Temple–Kato bounds from the top down for a hindered plane rotor

(a) A plane rotor has H = −d²/dθ² + V with V = (1/10) cos θ − cos 2θ, on 2π-periodic functions and in units of its rotational constant. E₀ < E₁ < … are its levels among states even in θ. Starting from a crude lower bound on E₂, enclose E₁ and then E₀.
(b) As in (a), with V = (1/5) cos θ − cos 2θ.
(c) As in (a), with V = (1/2) cos θ − cos 2θ.

Bounds are rounded outwards (lower ones down, upper ones up), and energy variances are rounded up. Gaps and percentages come from the rounded numbers as printed.

(a) With c = cos θ ∈ [−1, 1], V = −2c² + c/10 + 1.

Without V, level n is n². Since
  V + 9/8 = −2c² + c/10 + 17/8 = (c + 1)(21/10 − 2c) + 1/40 ≥ 0
min–max gives E₂ ≥ 4 − 9/8 = 23/8.

Write η for a state's mean energy and σ² for its variance. For χ = c, Hχ = −2c³ + c²/10 + 2c. Averaging over the normalized measure, ⟨cⁿ⁺²⟩/⟨cⁿ⟩ = (n + 1)/(n + 2) and odd moments vanish, so ⟨c²⟩ = 1/2, ⟨c⁴⟩ = 3/8 and ⟨c⁶⟩ = 5/16. Then
  ‖χ‖² = ⟨c²⟩ = 1/2
  (χ, Hχ) = ⟨−2c⁴ + c³/10 + 2c²⟩ = −3/4 + 1 = 1/4
  ‖Hχ‖² = ⟨4c⁶ − 2c⁵/5 − 799c⁴/100 + 2c³/5 + 4c²⟩ = 5/4 − 2397/800 + 2 = 203/800
so η₁ = (1/4)/(1/2) = 1/2 and σ₁² = (203/800)/(1/2) − (1/2)² = 103/400. As (H − E₁)(H − 23/8) ≥ 0, E₁ ≥ 1/2 − (103/400)/(23/8 − 1/2) = 186/475 > 0.3915.

Now E₁ ≥ 3/8 serves in Temple's inequality for the lowest level. For ψ = 1 + 2c²/3, Hψ = −4c⁴/3 + c³/15 + 4c²/3 + c/10 − 1/3. With ⟨c⁸⟩ = 35/128 as well,
  ‖ψ‖² = ⟨4c⁴/9 + 4c²/3 + 1⟩ = 1/6 + 2/3 + 1 = 11/6
  (ψ, Hψ) = ⟨−8c⁶/9 + 2c⁵/45 − 4c⁴/9 + 2c³/15 + 10c²/9 + c/10 − 1/3⟩ = −5/18 − 1/6 + 5/9 − 1/3 = −2/9
  ‖Hψ‖² = ⟨16c⁸/9 − 8c⁷/45 − 799c⁶/225 − 4c⁵/45 + 67c⁴/25 + 2c³/9 − 791c²/900 − c/15 + 1/9⟩ = 35/72 − 799/720 + 201/200 − 791/1800 + 1/9 = 191/3600
so η = (−2/9)/(11/6) = −4/33 and σ² = (191/3600)/(11/6) − (4/33)² < 0.0143. Thus E₀ ≥ −4/33 − 0.0143/(3/8 + 4/33) > −0.1501.

Since E₀ ≤ −4/33, also (H + 4/33)(H − E₁) ≥ 0, and χ gives Kato's E₁ ≤ 1/2 + (103/400)/(1/2 + 4/33) = 7499/8200 < 0.9146.

So −0.1501 ≤ E₀ ≤ −0.1212, a gap of 3.0% of the zero-point energy (0.968). Numerically (uncertified) E₀ ≈ −0.13201. On the same scale the lower bound misses it by 1.9%, and the upper by 1.1%. The interval 0.3915 ≤ E₁ ≤ 0.9146, around the numerical 0.48045, is 85% of the numerical spacing.

(b) With c = cos θ ∈ [−1, 1], V = −2c² + c/5 + 1.

Without V, level n is n². Since
  V + 6/5 = −2c² + c/5 + 11/5 = (c + 1)(11/5 − 2c) ≥ 0
min–max gives E₂ ≥ 4 − 6/5 = 14/5.

For χ = c, Hχ = −2c³ + c²/5 + 2c. Averaging over the normalized measure, ⟨cⁿ⁺²⟩/⟨cⁿ⟩ = (n + 1)/(n + 2) and odd moments vanish, so ⟨c²⟩ = 1/2, ⟨c⁴⟩ = 3/8 and ⟨c⁶⟩ = 5/16. Then
  ‖χ‖² = ⟨c²⟩ = 1/2
  (χ, Hχ) = ⟨−2c⁴ + c³/5 + 2c²⟩ = −3/4 + 1 = 1/4
  ‖Hχ‖² = ⟨4c⁶ − 4c⁵/5 − 199c⁴/25 + 4c³/5 + 4c²⟩ = 5/4 − 597/200 + 2 = 53/200
so η₁ = (1/4)/(1/2) = 1/2 and σ₁² = (53/200)/(1/2) − (1/2)² = 7/25. As (H − E₁)(H − 14/5) ≥ 0, E₁ ≥ 1/2 − (7/25)/(14/5 − 1/2) = 87/230 > 0.3782.

Now E₁ ≥ 3/8 serves in Temple's inequality for the lowest level. For ψ = 1 − c/3 + 2c²/3, Hψ = −4c⁴/3 + 4c³/5 + 19c²/15 − 7c/15 − 1/3. With ⟨c⁸⟩ = 35/128 as well,
  ‖ψ‖² = ⟨4c⁴/9 − 4c³/9 + 13c²/9 − 2c/3 + 1⟩ = 1/6 + 13/18 + 1 = 17/9
  (ψ, Hψ) = ⟨−8c⁶/9 + 44c⁵/45 − 34c⁴/45 + c³/15 + 6c²/5 − 16c/45 − 1/3⟩ = −5/18 − 17/60 + 3/5 − 1/3 = −53/180
  ‖Hψ‖² = ⟨16c⁸/9 − 32c⁷/15 − 616c⁶/225 + 736c⁵/225 + 131c⁴/75 − 386c³/225 − 47c²/75 + 14c/45 + 1/9⟩ = 35/72 − 77/90 + 131/200 − 47/150 + 1/9 = 1/12
so η = (−53/180)/(17/9) = −53/340 and σ² = (1/12)/(17/9) − (53/340)² < 0.0199. Thus E₀ ≥ −53/340 − 0.0199/(3/8 + 53/340) > −0.1934.

Since E₀ ≤ −53/340, also (H + 53/340)(H − E₁) ≥ 0, and χ gives Kato's E₁ ≤ 1/2 + (7/25)/(1/2 + 53/340) = 2067/2230 < 0.9270.

So −0.1934 ≤ E₀ ≤ −0.1558, a gap of 3.6% of the zero-point energy (1.04). Numerically (uncertified) E₀ ≈ −0.16094. On the same scale the lower bound misses it by 3.1%, and the upper by 0.49%. The interval 0.3782 ≤ E₁ ≤ 0.9270, around the numerical 0.50804, is 82% of the numerical spacing. Note that η₁ ≈ 0.50000 lies below E₁, so it is no upper bound.

(c) With c = cos θ ∈ [−1, 1], V = −2c² + c/2 + 1.

Without V, level n is n². Since
  V + 3/2 = −2c² + c/2 + 5/2 = (c + 1)(5/2 − 2c) ≥ 0
min–max gives E₂ ≥ 4 − 3/2 = 5/2.

For χ = 1/2 + c, (H − 1)χ = −2c³ − c²/2 + 5c/4. Averaging over the normalized measure, ⟨cⁿ⁺²⟩/⟨cⁿ⟩ = (n + 1)/(n + 2) and odd moments vanish, so ⟨c²⟩ = 1/2, ⟨c⁴⟩ = 3/8 and ⟨c⁶⟩ = 5/16. Then
  ‖χ‖² = ⟨c² + c + 1/4⟩ = 1/2 + 1/4 = 3/4
  (χ, (H − 1)χ) = ⟨−2c⁴ − 3c³/2 + c² + 5c/8⟩ = −3/4 + 1/2 = −1/4
  ‖(H − 1)χ‖² = ⟨4c⁶ + 2c⁵ − 19c⁴/4 − 5c³/4 + 25c²/16⟩ = 5/4 − 57/32 + 25/32 = 1/4
so η₁ = 1 + (−1/4)/(3/4) = 2/3 and σ₁² = (1/4)/(3/4) − (1/3)² = 2/9. As (H − E₁)(H − 5/2) ≥ 0, E₁ ≥ 2/3 − (2/9)/(5/2 − 2/3) = 6/11 > 0.545.

Now E₁ ≥ 13/25 serves in Temple's inequality for the lowest level. For ψ = 1 − c + c², Hψ = −2c⁴ + 5c³/2 + 5c²/2 − 3c/2 − 1. With ⟨c⁸⟩ = 35/128 as well,
  ‖ψ‖² = ⟨c⁴ − 2c³ + 3c² − 2c + 1⟩ = 3/8 + 3/2 + 1 = 23/8
  (ψ, Hψ) = ⟨−2c⁶ + 9c⁵/2 − 2c⁴ − 3c³/2 + 3c² − c/2 − 1⟩ = −5/8 − 3/4 + 3/2 − 1 = −7/8
  ‖Hψ‖² = ⟨4c⁸ − 10c⁷ − 15c⁶/4 + 37c⁵/2 + 11c⁴/4 − 25c³/2 − 11c²/4 + 3c + 1⟩ = 35/32 − 75/64 + 33/32 − 11/8 + 1 = 37/64
so η = (−7/8)/(23/8) = −7/23 and σ² = (37/64)/(23/8) − (7/23)² = 459/4232. Thus E₀ ≥ −7/23 − (459/4232)/(13/25 + 7/23) = −551/1264 > −0.436.

Since E₀ ≤ −7/23, also (H + 7/23)(H − E₁) ≥ 0, and χ gives Kato's E₁ ≤ 2/3 + (2/9)/(2/3 + 7/23) = 60/67 < 0.896.

So −0.436 ≤ E₀ ≤ −0.304, a gap of 11% of the zero-point energy (1.18). Numerically (uncertified) E₀ ≈ −0.3194. On the same scale the lower bound misses it by 9.9%, and the upper by 1.3%. The interval 0.545 ≤ E₁ ≤ 0.896, around the numerical 0.6570, is 36% of the numerical spacing.